Density-matrix bounds for the H₆²⁺ zigzag as it expands, (4e, 6o)

The 6 protons lie in order along a strip of equilateral triangles with the side r = 0.7, 1, 1.3, 1.6, 2, 2.5 and 3 Å. At each point H is the Coulomb Hamiltonian of 4 electrons in the 6 natural orbitals of a ¹Ag CASSCF/6-31G solution. This finite model is defined by its integrals in double precision, and its lower bounds say nothing about the continuum.

Orbitals at 1 Å (C2h labels; main atomic weights):
1 (ag): σ; H3/H4 1s 54%, H2/H5 1s 29%
2 (bu): σ; H1/H6 1s 47%, H2/H5 1s 37%
3 (bu): σ*; H2/H5 1s 49%, H3/H4 1s 39%
4 (ag): σ*; H1/H6 1s 80%, H3/H4 1s 18%
5 (ag): σ*; H2/H5 1s 68%, H3/H4 1s 26%
6 (bu): σ*; H1/H3/H4/H6 1s 87%, H2/H5 1s 11%

E(r) is H's lowest singlet eigenvalue, in millihartree (mEh) from −2.065 hartree. The correlation energy will mean its depth below the restricted Hartree–Fock solution of H that is reached from Φ, the closed-shell determinant of these orbitals with most weight in that state. How do the lower bounds hold up along this path, and do MP2 or coupled cluster fall below them?

Energy bounds are rounded outwards (lower ones down, upper ones up), and MP2, CCSD and CCSD(T) energies towards E. The bounds' gaps, and the percentages that follow, come from the printed numbers.

⟨H⟩ is linear in the one- and two-electron density matrices (the moments), so its minimum under conditions that every state obeys is a lower bound, here certified in interval arithmetic. The minimizing moments are called the optimum. With annihilators a, occupations n = a†a and their total N, ⟨B†B⟩ ≥ 0 for any linear combination B of monomials aa (D), a†a† (Q) or a†a (G). For aaa (T1) or a†aa (T2), the three-electron terms cancel in ⟨B†B + BB†⟩ ≥ 0. The moments are spin-invariant, and obey the sum rules ⟨X(N − 4)⟩ = ⟨XS_z⟩ = 0 for X = 1 or a†a.

Full CI gives the trial state Ψ (¹Ag), which is numerically exact, so the gaps below are the lower bounds' own slack.
r | natural occupations | weight of Φ | correlation energy | E ≤
0.7 Å | 1.98 1.97 0.02 0.02 0.01 0.00 | 0.98 | 57.9 | 341.536
1 Å | 1.97 1.94 0.03 0.03 0.02 0.01 | 0.95 | 70.0 | −69.850
1.3 Å | 1.94 1.90 0.06 0.05 0.04 0.01 | 0.92 | 81.7 | −95.633
1.6 Å | 1.89 1.84 0.10 0.08 0.05 0.03 | 0.87 | 97.3 | −56.028
2 Å | 1.79 1.74 0.19 0.16 0.07 0.04 | 0.78 | 129 | 14.360
2.5 Å | 1.60 1.55 0.38 0.34 0.07 0.06 | 0.62 | 188 | 83.193
3 Å | 1.38 1.34 0.62 0.58 0.04 0.04 | 0.46 | 253 | 115.502

Lower bounds, with each gap as a share of the correlation energy:
r | DQ | DQG | DQG+T1 | DQG+T1+T2
0.7 Å | 279.6 (107%) | 338.35 (5.5%) | 339.756 (3.1%) | 341.517 (0.033%)
1 Å | −133.4 (91%) | −74.15 (6.1%) | −72.39 (3.6%) | −69.902 (0.074%)
1.3 Å | −160.8 (80%) | −100.98 (6.5%) | −98.87 (4.0%) | −95.743 (0.13%)
1.6 Å | −131.6 (78%) | −62.70 (6.9%) | −60.21 (4.3%) | −56.245 (0.22%)
2 Å | −111.3 (97%) | 6.09 (6.4%) | 8.75 (4.3%) | 13.956 (0.31%)
2.5 Å | −82.0 (88%) | 74.99 (4.4%) | 77.10 (3.2%) | 82.675 (0.28%)
3 Å | −50.0 (65%) | 109.72 (2.3%) | 111.10 (1.7%) | 115.192 (0.12%)
mean seconds | 0.04 | 0.08 | 0.1 | 0.6

Next is the DQG optimum, uncertified. An eigenvalue is the least value of a condition's mean square over B with coefficients of norm 1 (– if above −10⁻⁵).
r | DQG gap | largest difference from Ψ's occupations | T1 eigenvalue | T2 eigenvalue | gap closed by T1
0.7 Å | 3.186 | 0.0019 | −0.0021 | −0.0030 | 44%
1 Å | 4.30 | 0.0052 | −0.0041 | −0.0060 | 41%
1.3 Å | 5.347 | 0.012 | −0.0070 | −0.011 | 39%
1.6 Å | 6.672 | 0.022 | −0.012 | −0.019 | 37%
2 Å | 8.27 | 0.040 | −0.020 | −0.032 | 32%
2.5 Å | 8.203 | 0.069 | −0.037 | −0.054 | 26%
3 Å | 5.782 | 0.10 | −0.064 | −0.081 | 24%

At 0.7 Å, Ψ has the leading weights |220000⟩ 0.977, |202000⟩ 0.0073, |110110⟩ 0.0048 (digits are occupations of that point's natural orbitals, in order). The DQG optimum violates T2, for example on orbitals 1, 2 [σ] and 3, 4, 5 [σ*]. Take B₁ = a†₁↓a₅↑a₃↑, B₂ = a†₄↓a₃↑a₂↑ and B₃ = a†₃↓a₃↑a₁↑ (braces are anticommutators).
rounded mean of | Ψ | DQG
{B₁†, B₁} = (1−n₁↓)n₃↑n₅↑ + n₁↓(1−n₃↑)(1−n₅↑) = n₁↓ − n₁↓n₃↑ − n₁↓n₅↑ + n₃↑n₅↑ | 0.98127 | 0.98219
{B₂†, B₂} = n₂↑n₃↑(1−n₄↓) + (1−n₂↑)(1−n₃↑)n₄↓ | 0.00489 | 0.00445
{B₃†, B₃} = n₁↑n₃↑(1−n₃↓) + (1−n₁↑)(1−n₃↑)n₃↓ | 0.00046 | 0.00026
{B₁†, B₂} = [n₃↑ + (1−n₃↑)]a†₄↓a†₅↑a₂↑a₁↓ = a†₄↓a†₅↑a₂↑a₁↓ | 0.03909 | 0.04046
{B₁†, B₃} = −[n₃↑ + (1−n₃↑)]a†₃↓a†₅↑a₁↓a₁↑ = −a†₃↓a†₅↑a₁↓a₁↑ | −0.00510 | −0.01270
{B₂†, B₃} = −[n₃↑ + (1−n₃↑)]a†₂↑a†₃↓a₄↓a₁↑ = −a†₂↑a†₃↓a₄↓a₁↑ | 0.00071 | 0.00083
For B = B₁ − 10B₂ + 23B₃, the last column gives ⟨B†B + BB†⟩ = 0.98219 + 100×0.00445 + 529×0.00026 − 20×0.04046 − 46×0.01270 − 460×0.00083 = −0.21047, against 0.37061 in Ψ. Alone, this 3×3 block, the better of two tried, gives E ≥ 338.46, closing 3.5% of the gap.

At 1 Å, Ψ has the leading weights |220000⟩ 0.955, |200200⟩ 0.012, |111010⟩ 0.011. The DQG optimum violates T2, for example on orbitals 1 [σ] and 4, 5 [σ*]. Take B₁ = a†₄↓a₅↑a₁↑ and B₂ = a†₄↓a₄↑a₁↑.
rounded mean of | Ψ | DQG
{B₁†, B₁} = n₁↑(1−n₄↓)n₅↑ + (1−n₁↑)n₄↓(1−n₅↑) = n₄↓ − n₁↑n₄↓ + n₁↑n₅↑ − n₄↓n₅↑ | 0.0072 | 0.0087
{B₂†, B₂} = n₁↑n₄↑(1−n₄↓) + (1−n₁↑)(1−n₄↑)n₄↓ | 0.0008 | −0.0001
{B₁†, B₂} = [n₁↑(1−n₄↓) − (1−n₁↑)n₄↓]a†₅↑a₄↑ = (n₁↑ − n₄↓)a†₅↑a₄↑ | 0.0005 | 0.0021
The last column's −0.0001 for B₂ is already impossible, and the cross term makes it worse. For B = B₁ − 3B₂, ⟨B†B + BB†⟩ = 0.0087 − 9×0.0001 − 6×0.0021 = −0.0048, against 0.0114 in Ψ. Alone, this 2×2 block gives E ≥ −74.10, closing 1.2% of the gap.

That optimum also violates T1, for example on orbitals 1, 2 [σ] and 3, 4, 5 [σ*]. Take B₁ = a₅↓a₄↑a₃↑, B₂ = a₅↑a₄↑a₃↓, B₃ = a₄↑a₂↑a₁↓ and B₄ = a₄↑a₂↓a₁↑.
rounded mean of | Ψ | DQG
{B₁†, B₁} = n₃↑n₄↑n₅↓ + (1−n₃↑)(1−n₄↑)(1−n₅↓) = 1 − n₃↑ − n₄↑ − n₅↓ + n₃↑n₄↑ + n₃↑n₅↓ + n₄↑n₅↓ | 0.96401 | 0.96485
{B₂†, B₂} = n₃↓n₄↑n₅↑ + (1−n₃↓)(1−n₄↑)(1−n₅↑) | 0.96397 | 0.96434
{B₃†, B₃} = n₁↓n₂↑n₄↑ + (1−n₁↓)(1−n₂↑)(1−n₄↑) | 0.00818 | 0.00804
{B₄†, B₄} = n₁↑n₂↓n₄↑ + (1−n₁↑)(1−n₂↓)(1−n₄↑) | 0.00618 | 0.00627
{B₁†, B₂} = [n₄↑ + (1−n₄↑)]a†₃↑a†₅↓a₅↑a₃↓ = a†₃↑a†₅↓a₅↑a₃↓ | −0.00508 | −0.00510
{B₁†, B₃} = −[n₄↑ + (1−n₄↑)]a†₃↑a†₅↓a₂↑a₁↓ = −a†₃↑a†₅↓a₂↑a₁↓ | 0.04291 | 0.04501
{B₁†, B₄} = −[n₄↑ + (1−n₄↑)]a†₃↑a†₅↓a₂↓a₁↑ = −a†₃↑a†₅↓a₂↓a₁↑ | −0.05810 | −0.06167
{B₂†, B₃} = −[n₄↑ + (1−n₄↑)]a†₃↓a†₅↑a₂↑a₁↓ = −a†₃↓a†₅↑a₂↑a₁↓ | −0.05810 | −0.06167
{B₂†, B₄} = −[n₄↑ + (1−n₄↑)]a†₃↓a†₅↑a₂↓a₁↑ = −a†₃↓a†₅↑a₂↓a₁↑ | 0.04291 | 0.04501
{B₃†, B₄} = [n₄↑ + (1−n₄↑)]a†₁↓a†₂↑a₂↓a₁↑ = a†₁↓a†₂↑a₂↓a₁↑ | −0.00638 | −0.00417
For B = B₁ − B₂ − 6B₃ + 10B₄, the last column gives ⟨B†B + BB†⟩ = 0.96485 + 0.96434 + 36×0.00804 + 100×0.00627 + 2×0.00510 − 12×0.04501 − 20×0.06167 − 12×0.06167 − 20×0.04501 + 120×0.00417 = −0.05753, against 0.38390 in Ψ. Alone, this 4×4 block gives E ≥ −74.13, closing 0.5% of the gap.

At 2 Å, where the DQG gap is largest in mEh, Ψ has the leading weights |220000⟩ 0.777, |111100⟩ 0.062, |022000⟩ 0.029. The DQG optimum violates T2, for example on orbitals 2 [σ] and 3, 4, 6 [σ*]. Take B₁ = a†₄↓a₃↑a₂↑, B₂ = a†₃↓a₄↑a₂↑ and B₃ = a†₆↓a₄↑a₂↑.
rounded mean of | Ψ | DQG
{B₁†, B₁} = n₂↑n₃↑(1−n₄↓) + (1−n₂↑)(1−n₃↑)n₄↓ = n₄↓ + n₂↑n₃↑ − n₂↑n₄↓ − n₃↑n₄↓ | 0.062 | 0.070
{B₂†, B₂} = n₂↑(1−n₃↓)n₄↑ + (1−n₂↑)n₃↓(1−n₄↑) | 0.039 | 0.030
{B₃†, B₃} = n₂↑n₄↑(1−n₆↓) + (1−n₂↑)(1−n₄↑)n₆↓ | 0.035 | 0.024
{B₁†, B₂} = −[n₂↑ + (1−n₂↑)]a†₃↑a†₃↓a₄↓a₄↑ = −a†₃↑a†₃↓a₄↓a₄↑ | −0.040 | −0.047
{B₁†, B₃} = −[n₂↑ + (1−n₂↑)]a†₃↑a†₆↓a₄↓a₄↑ = −a†₃↑a†₆↓a₄↓a₄↑ | 0.004 | 0.007
{B₂†, B₃} = −[n₂↑n₄↑ − (1−n₂↑)(1−n₄↑)]a†₆↓a₃↓ = (1 − n₂↑ − n₄↑)a†₆↓a₃↓ | −0.017 | −0.019
For B = B₁ + 2B₂ + B₃, the last column gives ⟨B†B + BB†⟩ = 0.070 + 4×0.030 + 0.024 − 4×0.047 + 2×0.007 − 4×0.019 = −0.036, against 0.033 in Ψ. Alone, this 3×3 block gives E ≥ 6.17, closing 1.0% of the gap.

That optimum also violates T1, for example on orbitals 1, 2 [σ] and 3, 4, 5 [σ*]. Take B₁ = a₄↓a₄↑a₁↑, B₂ = a₅↓a₃↑a₂↑ and B₃ = a₃↓a₃↑a₁↑, with {B₁†, B₂} = 0.
rounded mean of | Ψ | DQG
{B₁†, B₁} = n₁↑n₄↑n₄↓ + (1−n₁↑)(1−n₄↑)(1−n₄↓) = 1 − n₁↑ − n₄↑ − n₄↓ + n₁↑n₄↑ + n₁↑n₄↓ + n₄↑n₄↓ | 0.0746 | 0.0747
{B₂†, B₂} = n₂↑n₃↑n₅↓ + (1−n₂↑)(1−n₃↑)(1−n₅↓) | 0.0619 | 0.0689
{B₃†, B₃} = n₁↑n₃↑n₃↓ + (1−n₁↑)(1−n₃↑)(1−n₃↓) | 0.0458 | 0.0310
{B₁†, B₃} = [n₁↑ + (1−n₁↑)]a†₄↑a†₄↓a₃↓a₃↑ = a†₄↑a†₄↓a₃↓a₃↑ | 0.0402 | 0.0473
{B₂†, B₃} = [n₃↑ + (1−n₃↑)]a†₂↑a†₅↓a₃↓a₁↑ = a†₂↑a†₅↓a₃↓a₁↑ | −0.0138 | −0.0165
For B = 2B₁ − B₂ − 3B₃, the last column gives ⟨B†B + BB†⟩ = 4×0.0747 + 0.0689 + 9×0.0310 − 12×0.0473 − 6×0.0165 = −0.0199, against 0.2073 in Ψ. Alone, this 3×3 block gains next to nothing.

MP2, CCSD (iterated from the CISD amplitudes) and CCSD(T) are floating-point values for the same H, on the restricted Hartree–Fock solution that Φ relaxes to. A value below a lower bound is marked with the first rung that shows it. A – means that the method was not run, the reference being too poor, or did not converge. A ? means that the printed bounds do not decide. Unmarked values lie above E.
r | HOMO–LUMO gap (hartree) | MP2 | CCSD | CCSD(T)
0.7 Å | 1.06 | 355.7 | 341.699 | 341.574
1 Å | 0.74 | −49.8 | −69.52 | −69.770
1.3 Å | 0.53 | −69.1 | −95.11 | −95.510
1.6 Å | 0.41 | −21.6 | −55.26 | −55.888
2 Å | 0.32 | 61.8 | 15.40 | 14.304 ?
2.5 Å | 0.24 | 145.8 | 83.46 | 81.67 < DQG+T1+T2
3 Å | 0.19 | 175.0 | – | –
CCSD(T) is below this H's exact energy at 2.5 Å, by at least 82.675 − 81.67 = 1.005 mEh (0.53% of the correlation energy).

One point's lower bound and another's upper bound enclose E(3 Å) − E(1.3 Å), which the trial energies put at 211.135.
conditions | at least | at most | width over that
DQG | 109.72 − (−95.633) = 205.353 | 115.502 − (−100.98) = 216.482 | 5.3%
DQG+T1 | 111.10 − (−95.633) = 206.733 | 115.502 − (−98.87) = 214.372 | 3.6%
DQG+T1+T2 | 115.192 − (−95.633) = 210.825 | 115.502 − (−95.743) = 211.245 | 0.20%
DQG proves that 1.3 Å is the lowest of these points in this orbital space, whereas DQ cannot rule out 1 Å, 1.6 Å or 2 Å.